Quantum Max Cut on a bipartite graph with 8 vertices and 12 edges

On 8 qubits, hᵢⱼ = (1 − SWAPᵢⱼ)/2 projects on a singlet. Bound the top eigenvalue λ of Σ hᵢⱼ over the 12 edges 1–2, 1–6, 2–3, 2–5, 2–8, 3–4, 4–5, 4–7, 4–8, 5–6, 6–7, 6–8.

Bounds are rounded outwards (lower ones down, upper ones up). Percentages come from the printed bounds, and the share of λ that the cut achieves is rounded down.

Any state's score bounds λ from below. A maximum cut, {1,3,5,7,8} | {2,4,6}, takes every edge, and scores 12/2 as a product state. Singlets on the matching 2–8, 4–7, 5–6 leave 1/4 on the other edges, and score 3 + 9/4 = 5.25.

From above, a star of d edges has Σh ≤ (d+1)/2, so the positive parts of 2⟨h⟩ − 1 form a fractional matching. Its dual, yᵢ + yⱼ ≥ 1 with y = 1 on {2,4,6} (0 elsewhere), gives λ ≤ (12 + 3)/2 = 7.5.

Squares of Hermitian operators are nonnegative, and expand by h² = h and {hᵢⱼ, hᵢₖ} = (hᵢⱼ + hᵢₖ − hⱼₖ)/2. Images are under the 12 symmetries generated by (1 3)(4 6), (5 8) and (1 3 7)(2 4 6).
  (5 − 2(h₁₂ + h₂₃ + h₂₅ + h₂₈))² = 25 − 10(h₁₂ + h₂₃ + h₂₅ + h₂₈) − 2(h₁₃ + h₁₅ + h₁₈ + h₃₅ + h₃₈ + h₅₈), weight 1, 3 images
The weighted sum is ≥ 0, with constant 3×25 = 75. Dropping non-edges, each coefficient of −h should reach 10:
  1–2, 1–6, 2–3, 3–4, 4–7, 6–7: 10
  2–5, 2–8, 4–5, 4–8, 5–6, 6–8: 10
So λ ≤ 75/10 = 7.5.

Diagonalization certifies 7.41744 ≤ λ ≤ 7.41745. Measured from the lower end, the stars are 1.1% off and these squares 1.1%. At level k of a hierarchy, a semidefinite program finds the best sum of squares of degree-k polynomials in Paulis or swaps:
  Pauli level 1 (7 moments): λ ≤ 12.0001, 62% off
  swap level 1 (37 moments): λ ≤ 7.4337, 0.22% off
  Pauli level 2 (37 moments): λ ≤ 7.4267, 0.12% off
  swap level 1 plus products of two edges (82 moments): λ ≤ 7.41745, <0.001% off

Uncertified ⟨h⟩ at swap level 1 (in brackets, the top eigenstate), for one edge of each symmetry class: 0.63 (0.63) on 1–2, 0.61 (0.61) on 2–5.

Total spin 4 scores 0. For each lower total spin S, the top eigenvalue, and its bound from swap level 1 with ⟨hS²⟩ = S(S+1)⟨h⟩ imposed:
  S = 3, irrep [7,1], dimension 8 − 1 = 7: x/2 ≈ 3.281, where x² − 9x + 16 = 0; bound 3.281
  S = 2, irrep [6,2], dimension 28 − 8 = 20: x/2 ≈ 5.757, where x⁴ − 29x³ + 300x² − 1316x + 2072 = 0; bound 5.786
  S = 1, irrep [5,3], dimension 56 − 28 = 28: 7.417; bound 7.433
  S = 0, irrep [4,4], dimension 70 − 56 = 14: 6.5; bound 6.538
Only S = 1 has a bound reaching λ.

By the printed squares alone, the cut achieves 6/7.5 ≥ 80.0% of λ.